Moment hierarchy for the spin-1/2 XY model on the frustrated bilayer Lieb lattice, J = (1, 1, 1, 1)

Spins 1/2 with Pauli matrices X, Y, Z sit on the infinite frustrated bilayer Lieb lattice. Its 2D cell has six sites (A1, A2, B1 to B4), and B1(0,−1) is B1 shifted by (0,−1) cells. Each cell's 19 bonds form four symmetry classes:
class 1, J₁ = 1: A1–B1, A1–B1(0,−1), A1–B4, A1–B4(−1,0), A2–B2, A2–B2(0,−1), A2–B3, A2–B3(−1,0) (in a layer, making separate nets)
class 2, J₂ = 1: A1–A2 (rungs, making dimers)
class 3, J₃ = 1: B1–B2, B3–B4 (rungs, making dimers)
class 4, J₄ = 1: A1–B2, A1–B2(0,−1), A1–B3, A1–B3(−1,0), A2–B1, A2–B1(0,−1), A2–B4, A2–B4(−1,0) (diagonals between the layers, making separate nets)
H = Σ J (XᵢXⱼ + YᵢYⱼ) counts each bond once. Bound the ground-state energy per site, e.

Bounds and proved ranges are rounded outwards (lower ends down, upper ends up). Gaps and percentages come from the printed numbers.

Let t₁, t₂, t₃, t₄ be the means of ⟨XX + YY⟩ over each class. Then e = (4/3)t₁ + (1/6)t₂ + (1/3)t₃ + (4/3)t₄. Averaged over spin rotations about z, a bond has ⟨XX⟩ = ⟨YY⟩ = t/2. Squares give a first bound. Products are symmetrized, so that anticommuting strings cancel, and a string outside H is bounded by ±1.
Call A1 site 0 and B1, B4, B1(0,−1), B4(−1,0), A2, B2, B3, B2(0,−1), B3(−1,0) sites 1 to 9, with T₁ = X₀X₁+X₀X₂+X₀X₃+X₀X₄+Y₀Y₁+Y₀Y₂+Y₀Y₃+Y₀Y₄, T₂ = X₀X₅+Y₀Y₅ and T₃ = X₀X₆+X₀X₇+X₀X₈+X₀X₉+Y₀Y₆+Y₀Y₇+Y₀Y₈+Y₀Y₉. For V = 11.2 + T₁ + 0.3 T₂ + T₃,
  0 ≤ V² = 125.44 + 22.4 T₁ + 6.72 T₂ + 22.4 T₃ + T₁² + 0.6 T₁T₂ + 2T₁T₃ + 0.09 T₂² + 0.6 T₂T₃ + T₃².
On average T₁ = 4t₁, T₂ = t₂, T₃ = 4t₄, T₁² ≤ 40, T₁T₂ = 4t₄, T₁T₃ ≤ 24 + 4t₃, T₂² ≤ 4, T₂T₃ = 4t₁ and T₃² ≤ 40, so 92t₁ + 6.72 t₂ + 8t₃ + 92t₄ ≥ −253.8.
Call B1 site 0 and A1, A1(0,1), B2, A2, A2(0,1) sites 1 to 5, with T₁ = X₀X₁+X₀X₂+Y₀Y₁+Y₀Y₂, T₂ = X₀X₃+Y₀Y₃ and T₃ = X₀X₄+X₀X₅+Y₀Y₄+Y₀Y₅. For V = 5.4 + T₁ + 0.9 T₂ + T₃,
  0 ≤ V² = 29.16 + 10.8 T₁ + 9.72 T₂ + 10.8 T₃ + T₁² + 1.8 T₁T₂ + 2T₁T₃ + 0.81 T₂² + 1.8 T₂T₃ + T₃².
On average T₁ = 2t₁, T₂ = t₃, T₃ = 2t₄, T₁² ≤ 12, T₁T₂ = 2t₄, T₁T₃ ≤ 4 + 2t₂, T₂² ≤ 4, T₂T₃ = 2t₁ and T₃² ≤ 12, so 25.2 t₁ + 4t₂ + 9.72 t₃ + 25.2 t₄ ≥ −64.4.
Multiplying by 0.006584 and 0.02888 and adding gives e ≥ −3.5309 + R, with the remainder R = −0.00018 t₁ + 0.00691 t₂ − 0.00006 t₃ − 0.00018 t₄ (rounded away from zero). Since t₁ ≤ 2, t₂ ≥ −2, t₃ ≤ 2 and t₄ ≤ 2, R ≥ −0.01466. So e ≥ −3.5456.

Any state bounds e from above. These repeat a unit along the given cell vectors, perhaps with commuting or disjoint gates on top, so that interval arithmetic can evaluate them on the infinite lattice.
optimized unit | repeated by | e ≤
six unentangled spins | (1,0) (0,1) | −2.1666
six spins with 19 commuting gates exp(−iθSᶻSᶻ), one a bond, in local axes | (1,0) (0,1) | −2.3180
one 16-site and one 8-site cluster | (2,0) (0,2) | −2.2781
one 12-site cluster joined by two 4-site gates | (1,1) (1,−1) | −2.3120

The matrix ⟨P†Q⟩ over any list of operators is positive semidefinite in every state. A ground state averaged over symmetries keeps its energy, so entries can be equated under translations and 16 point operations, and many vanish or coincide by spin symmetries and time reversal. Optimizing over the remaining entries, or moments, is a semidefinite program, whose dual certificate is verified in interval arithmetic. Lists are centred on A1 and B1, with 1 included, and reach is the sum of an operator's sites' distances from the centre, in bonds. For example, with A1, B1, A2, B2 as sites 0 to 3, the matrix's real part includes
P \ Q | X₀ | X₁ | X₂ | iZ₀Y₂ | iZ₀Y₃
X₀ | 1 | (1/2)t₁ | (1/2)t₂ | (1/2)t₂ | (1/2)t₄
X₁ | (1/2)t₁ | 1 | (1/2)t₄ | 0 | 0
X₂ | (1/2)t₂ | (1/2)t₄ | 1 | −⟨Z₀Z₂⟩ | 0
iZ₀Y₂ | (1/2)t₂ | 0 | −⟨Z₀Z₂⟩ | 1 | (1/2)t₁
iZ₀Y₃ | (1/2)t₄ | 0 | 0 | (1/2)t₁ | 1

rung | operators added (how many at each centre) | moments | e ≥ | relative gap to −2.3180 | uncertified t₁, t₂, t₃, t₄ | seconds
1 | X, Y, Z to reach 1 (30+18); H's own bond strings to reach 1 (18+10) | 20 | −2.7666 | 19% | −1.23, 1.02, 1.02, −1.23 | <0.1
2 | X, Y, Z to reach 4 (174+186); H's own bond strings to reach 4 (82+82) | 357 | −2.7666 | 19% | −1.23, 1.02, 1.02, −1.23 | 0.4
3 | other Pauli strings on bonds to reach 2 (147+77) | 522 | −2.4256 | 4.6% | −1.08, 0.92, 0.88, −1.08 | 0.8
4 | products of spins two steps apart to reach 2 (288+144) | 1337 | −2.3805 | 2.7% | −1.06, 0.94, 0.87, −1.06 | 4
5 | X, Y, Z to reach 8 (630+666); H's own bond strings to reach 6 (202+142); other Pauli strings on bonds to reach 4 (287+287); products of spins two steps apart to reach 3 (360+252) | 3838 | −2.3714 | 2.3% | −1.06, 0.94, 0.88, −1.06 | 37

Starting from rung 4's −2.3805, each group of operators is either dropped or extended by one shell, and the extensions' gains were used to choose rung 5:
operators | e ≥ if dropped | next reach (how many) | moments | e ≥ if extended
X, Y, Z | −2.4104 | 5 (294+246) | 1405 | −2.3786
H's own bond strings | −2.3805 | 5 (178+130) | 1981 | −2.3805
other Pauli strings on bonds | −2.3967 | 3 (259+245) | 2257 | −2.3801
products of spins two steps apart | −2.4256 | 3 (360+252) | 1444 | −2.3804
Dropping products of spins two steps apart costs most, 0.0451 or 72% of that rung's gap. Of the extensions that were run, that of X, Y, Z gains most, 0.0019 or 3.0% of that rung's gap. Adding other Pauli strings on bonds gained 0.341 at first, but only 0.0162 of that is lost by dropping them now.

Rung 5 raises the −3.5456 worked out above to −2.3714, with a separate certificate that isn't printed. So −2.3714 ≤ e ≤ −2.3180, which is 0.1514 to 0.2048 below the unentangled state's −2.1666. Diagonalizing 12 sites with periods (1,1) (1,−1) gives an uncertified −2.4435, which the lower bound rules out for the infinite lattice. Minimizing and maximizing a mean under rung 4 and e ≤ −2.3180 bounds it too.
symmetry-averaged mean | rung 5, uncertified | best trial state | proved range
t₁ | −1.058 | −1.041 | −1.139 to −0.908
t₂ | 0.940 | 0.933 | 0.694 to 1.154
t₃ | 0.877 | 0.908 | not run
t₄ | −1.058 | −1.041 | −1.139 to −0.908
XX on A1–A1(1,0) (2 steps) | 0.455 | not run | 0.342 to 0.529
XX on A1–A2(1,0) (2 steps) | 0.455 | not run | 0.342 to 0.529
XX on A1–B1(1,0) (3 steps) | −0.459 | not run | −0.533 to −0.334
XX on A1–B2(1,0) (3 steps) | −0.459 | not run | not run
XX on A1–A1(1,1) (4 steps) | 0.441 | not run | not run

At other values of J₃, rung 4 and a state with commuting gates, its repeating unit and angles chosen afresh for each row, give these bounds, beside the rung's uncertified means:
J₃ | e ≥ | e ≤ | relative gap | t₁ | t₂ | t₃ | t₄ | XX on A1–A1(1,0)
0.25 | −2.6144 | −2.5620 | 2.0% | −1.07 | 0.95 | 1.01 | −1.07 | 0.46
0.5 | −2.5327 | −2.4787 | 2.2% | −1.07 | 0.94 | 0.96 | −1.07 | 0.46
0.75 | −2.4549 | −2.3957 | 2.5% | −1.06 | 0.94 | 0.91 | −1.06 | 0.46
1.25 | −2.3091 | −2.2438 | 2.9% | −1.06 | 0.94 | 0.84 | −1.06 | 0.46
1.5 | −2.2412 | −2.1723 | 3.2% | −1.04 | 0.94 | 0.75 | −1.04 | 0.46
2 | −2.1265 | −2.0368 | 4.4% | −1.01 | 0.91 | 0.63 | −1.01 | 0.45